A Delsarte–Yudin test of the cross-polytope in 11 dimensions as a ground state of 1/r² on S¹⁰

N = 22 classical particles lie on the unit sphere in ℝ¹¹, and r is the chord between two. The energy E sums 1/r² over all 231 pairs, and E₀ is its minimum. The candidate is the vectors in ℝ¹¹ with 1 entry ±1 and any others 0, normalized.

The bounds from lower degrees are rounded down.

A vector that shares j nonzero positions with a given one, i of them with the opposite sign, can be chosen in C(1, j) C(j, i) C(10, 1 − j) 2^(1 − j) ways, and the inner product is j − 2i.

With t = x·y = 1 − r²/2, a pair has f(t) = 1/(2 − 2t). The zonal polynomials of S¹⁰ are P₁ = t, P₂ = (11t² − 1)/10, P₃ = (13t³ − 3t)/10, P₄ = (65t⁴ − 26t² + 1)/40, … Decimals are calculated from unrounded values, and then rounded.
t | partners n | f | P₂ | P₃ | P₄
−1 | 1 | 1/4 | 1 | −1 | 1
0 | 20 | 1/2 | −1/10 | 0 | 1/40
So E/N = ½ Σ n f = 41/8. The candidate's structure factors S_k = 1 + Σ n P_k are S₁ = 0, S₂ = 0, S₃ = 0, S₄ = 5/2, so it's a 3-design. Any configuration's S_k are sums of squares, and for h = Σ c_k P_k,
2E/N = 22c₀ − h(1) + Σ n (f − h) + Σ_(k≥1) c_k S_k.
A bound needs h ≤ f and c₁, c₂, … ≥ 0.

Equality needs h to touch f at each of the candidate's values of t, tangentially except at −1. That takes degree 2, which the design's strength covers. The divided differences of f at −1, 0, 0 are
order 0: 1/4, 1/2, 1/2
order 1: 1/4, 1/2
order 2: 1/4
Newton's products expand as
t + 1 = 1 + P₁
(t + 1)t = 1/11 + P₁ + (10/11) P₂
So h = 23/44 + (1/2) P₁ + (5/22) P₂. The slack f − h = (1/4)(t + 1)t²/(1 − t) is nonnegative on [−1, 1).

Hence E₀/N ≥ (22c₀ − h(1))/2 = (22 × 23/44 − 5/4)/2. Both slack sums vanish exactly on the candidate, so it is a ground state, and E₀/N = 5.125000 exactly. Newton's products have no negative coefficient on P₁, P₂, …, so the proof works for every f with nonnegative derivatives: the candidate is universally optimal in Cohn and Kumar's sense.

Lower degrees give 5.01 (degree 1, contacts at −0.048).